The one-dimensional exponential model of H₄⁺

Three electrons on a continuous line repel by w(r) = exp(−r/2), in atomic units. Fixed nuclei of charges 1, 1, 1 and 1 at x = −3.75, −2.25, 1.75 and 3.75 attract each with v(x) = −exp(−|x + 3.75|/2) − exp(−|x + 2.25|/2) − exp(−|x − 1.75|/2) − exp(−|x − 3.75|/2). E is the lowest quartet. Nuclear repulsion is not included.

Bounds, including those on v and orbital energies, are rounded outwards (lower ones down, upper ones up). Gaps come from the printed numbers.

Cutting the line at ±13 with Neumann conditions can only lower E, and v ≥ −0.016 outside. With one, two or three electrons out there, their repulsion dropped and the rest bounded as below, the energy is at least −2.453 − 0.016 = −2.469, −1.321 − 2 × 0.016 = −1.353 or −3 × 0.016 = −0.048. So a lower bound for |x| < 13 holds on the whole line, up to −2.469.

At the nuclei, v(−3.75) = −1 − exp(−0.75) − exp(−2.75) − exp(−3.75) = −1.560, v(−2.25) = −exp(−0.75) − 1 − exp(−2) − exp(−3) = −1.657, v(1.75) = −exp(−2.75) − exp(−2) − 1 − exp(−1) = −1.567 and v(3.75) = −exp(−3.75) − exp(−3) − exp(−1) − 1 = −1.441. Inside the cuts, orbitals 1 to 5 have energies of at least −1.321, −1.230, −0.905, −0.721, −0.434. Dropping w gives E ≥ −1.321 − 1.230 − 0.905 = −3.456.

A preliminary trial state gives E ≤ −2.94. Bazley's inequality w ≥ P[P(w + c)⁻¹P]⁻¹P − c holds for any projection P and shift c > 0. If P keeps the orbital products with energy under the cutoff −2.94 + 3c, all others stay at or above −2.94, and a finite matrix gives the bound. Projected singly, the pairs in the orbitals (1,2,3), even or odd under exchange, would trade means for harmonic means:
pair | number | ⟨w⟩ | 1/⟨1/(w + 0.02)⟩ − 0.02
(1,2) odd | 1 | 0.188 − 0.076 ≈ 0.112 | 0.072
(1,3) odd | 1 | 0.299 − 0.077 ≈ 0.222 | 0.110
(2,3) odd | 1 | 0.314 − 0.082 ≈ 0.232 | 0.100
First order is about −3.456 + 0.112 + 0.222 + 0.232 ≈ −2.890. The cutoff −2.88 keeps four quartets and gives −2.991. The best trial state's main configurations in the first eight orbitals have these uncertified weights.
orbitals | energy | in that matrix's lowest state | in the best trial state
(1,2,3) | −1.321 − 1.230 − 0.905 = −3.456 | 0.9560 | 0.9137
(1,3,4) | −1.321 − 0.905 − 0.721 = −2.947 | 0.0194 | 0.0323
(1,2,5) | −1.321 − 1.230 − 0.434 = −2.985 | 0.0136 | 0.0254
(2,3,4) | −1.230 − 0.905 − 0.721 = −2.856 | left out | 0.0094
(1,2,4) | −1.321 − 1.230 − 0.721 = −3.272 | 0.0110 | 0.0087
(2,3,5) | −1.230 − 0.905 − 0.434 = −2.569 | left out | 0.0018
(1,4,5) | −1.321 − 0.721 − 0.434 = −2.476 | left out | 0.0012
all others | – | under 0.0005 | 0.0075

Rayleigh–Ritz with walls at ±13 gives upper bounds, and gaps are relative to w's effect, 0.516.
c | cutoff | Neumann states | lower | upper | gap | time
0.02 | −2.88 | 4 | −2.991 | −2.923 | 13% | 30 ms
0.15 | −2.49 | 11 | −2.954 | −2.932 | 4.3% | 40 ms
0.3 | −2.04 | 32 | −2.9439 | −2.9382 | 1.1% | 40 ms
0.5 | −1.44 | 82 | −2.9416 | −2.9399 | 0.33% | 50 ms
1 | 0.06 | 364 | −2.94064 | −2.94035 | 0.056% | 0.10 s
2 | 3.06 | 1466 | −2.940466 | −2.940422 | 0.0085% | 1.2 s
So −2.940466 ≤ E ≤ −2.940422. The trial state has ⟨Σw⟩ ≈ 0.466 and largest natural occupations 0.998, 0.995, 0.993, 0.007, with 0.69, 0.70, 0.81 and 0.80 electrons nearest to x = −3.75, −2.25, 1.75 and 3.75.

Moving the four nuclei gives:
spacings | nuclear repulsion | that plus E
0.5, 3, 1 | 2.0230 | [−1.45278, −1.45253]
1, 3.5, 1.5 | 1.4899 | [−1.70705, −1.70660]
1.5, 4, 2 | 1.11281395 | [−1.827653, −1.827608]
2, 4.5, 2.5 | 0.8399 | [−1.87524, −1.87505]
3, 5.5, 3.5 | 0.4887 | [−1.87319, −1.87302]
So along this path the total has a local minimum between (1.5, 4, 2) and (3, 5.5, 3.5).